Bounds on the spread of a π₁ hole in 1,3-azaborine

1,3-Azaborine, C₄H₆BN, is the planar ring NH–CH–BH–CH–CH–CH, numbered 1 to 6 in that order. The ring atoms lie on a circle in the yz plane, with z pointing from its centre to N1 and numbers increasing from +z towards +y, and outside bonds are radial. It has N1–C2 = 1.35, C2–B3 = 1.51, B3–C4 = 1.52, C4–C5 = 1.40, C5–C6 = 1.40, C6–N1 = 1.35, N–H = 1.01, C–H = 1.09 and B–H = 1.19 Å. Ĥ is the Coulomb Hamiltonian of 6 π electrons (36 more are frozen) in 6 orbitals: π₁² π₂² π₃² of Hartree–Fock (RHF) in cc-pVDZ, and the 3 virtual π combinations closest to the STO-3G space. Its rounded integrals define a finite-basis problem, not the continuum one. Energies are in eV, with totals counted from E(RHF) = −234.091 Eh. The Fock levels are π₁ −15.61 (58% on N1), π₂ −10.23 (45% on C5), π₃ −7.45 (30% on C2), π₄ 5.07 (28% each on C2 and C4), π₅ 7.33 (34% on C5) and π₆ 12.61 (37% on B3). Percentages are uncertified weights of orbitals on atoms and, below, of vectors in excitations i → a of the RHF determinant (only the largest are listed).

ψ is the lowest of 175 ¹A′ states (in Cs). An electron is suddenly removed from π₁. Bound the probability F(t) that the ion is left less than t above ψ, from k Lanczos steps on the normalized hole state. Their diagonal and off-diagonal elements a_k and b_k are fixed by its first 2k energy moments (ψ comes from an untimed, verified diagonalization). Bounds are rounded outwards. Widths are taken from the printed bounds; other table entries, intermediate steps and diagnostics use unrounded values.

The π₁ spin orbital has occupation 0.9873, and its hole spreads over 210 ²A″ states with mean a₁ = 15.906, against Koopmans' 15.61. The variance, b₁² = 4.131², is 24% π₁ π₂ → π₄, 19% π₁² → π₄ and 12% π₁ π₃ → π₅. By Cantelli, F(8) ≤ 4.131²/(4.131² + 7.906²) ≈ 0.215 and F(32) ≥ 16.094²/(4.131² + 16.094²) ≈ 0.938.

With a₂ = 23.964 and b₂ = 7.933, the orthonormal polynomials at t = 20 are p₁ = 4.094/4.131 = 0.9910 and p₂ = (−3.964×0.9910 − 4.131)/7.933 = −1.0159. So a line at 20 can hold at most 1/(1 + 0.9910² + 1.0159²) ≈ 0.332. It does so when the Lanczos matrix is extended to 3×3 with the diagonal element 20 − 7.933×0.9910/(−1.0159) ≈ 27.7, which gives the rounded weights 0.6481 at 13.2, 0.3317 at 20 and 0.0202 at 34.4. By the Chebyshev–Markov–Stieltjes inequalities, its weight below t, without and with that line, encloses the true one: F(20) is in [0.648, 0.980]. No gap is needed.

The chain goes on with (a, b) = (29.4, 10.8), (36.9, 11.3), …, and 32 steps take 2 ms. The table bounds F(t), and its last row the most that any cell of a fine partition of the energy axis can hold:
t | k = 1 | k = 2 | k = 4 | k = 8 | k = 16 | k = 32
8 | [0, 0.215] | [0, 0.064] | [0, 0.007] | [0, 0.001] | [0, 0.001] | [0, 0.001]
12 | [0, 0.529] | [0, 0.369] | [0, 0.254] | [0, 0.178] | [0, 0.117] | [0.001, 0.002]
14 | [0, 0.825] | [0, 0.823] | [0.086, 0.709] | [0.249, 0.599] | [0.326, 0.537] | [0.368, 0.372]
16 | [0, 1] | [0.167, 0.939] | [0.381, 0.837] | [0.414, 0.794] | [0.458, 0.728] | [0.546, 0.571]
18 | [0.204, 1] | [0.479, 0.963] | [0.527, 0.943] | [0.582, 0.919] | [0.634, 0.895] | [0.726, 0.831]
20 | [0.495, 1] | [0.648, 0.980] | [0.689, 0.969] | [0.758, 0.953] | [0.823, 0.931] | [0.866, 0.915]
24 | [0.793, 1] | [0.803, 1] | [0.883, 0.985] | [0.905, 0.976] | [0.917, 0.970] | [0.929, 0.960]
32 | [0.938, 1] | [0.964, 1] | [0.973, 1] | [0.979, 0.999] | [0.984, 0.999] | [0.990, 0.998]
any one line | ≤ 1 | ≤ 0.90 | ≤ 0.66 | ≤ 0.48 | ≤ 0.42 | ≤ 0.37

Diagonalization (uncertified) finds the main lines 0.37 at 12.49 (40% π₃² → π₄), 0.17 at 14.35 (34% π₃² → π₄), 0.10 at 16.59 (13% π₂² → π₄) and 0.12 at 18.25 (23% π₂ π₃ → π₅). The widest interval left, at t = 18, is 0.25 eV from the line at 18.25. At k = 8, the moments prove that no state of the ion holds half of the π₁ hole, so the orbital picture fails for it.

For each hole, the same bounds on F at a window's two ends bound the weight in it:
hole | occupation | a₁ | b₁ | k | heaviest Ritz line | window | weight in it
π₁ | 0.987 | 15.91 | 4.13 | 32 | 0.368 at 12.49 | 10 to 14 | [0.367, 0.371]
π₂ | 0.974 | 10.76 | 3.16 | 32 | 0.868 at 9.71 | 8 to 12 | [0.868, 0.869]
π₃ | 0.964 | 8.11 | 2.73 | 32 | 0.949 at 7.52 | 6 to 10 | [0.948, 0.949]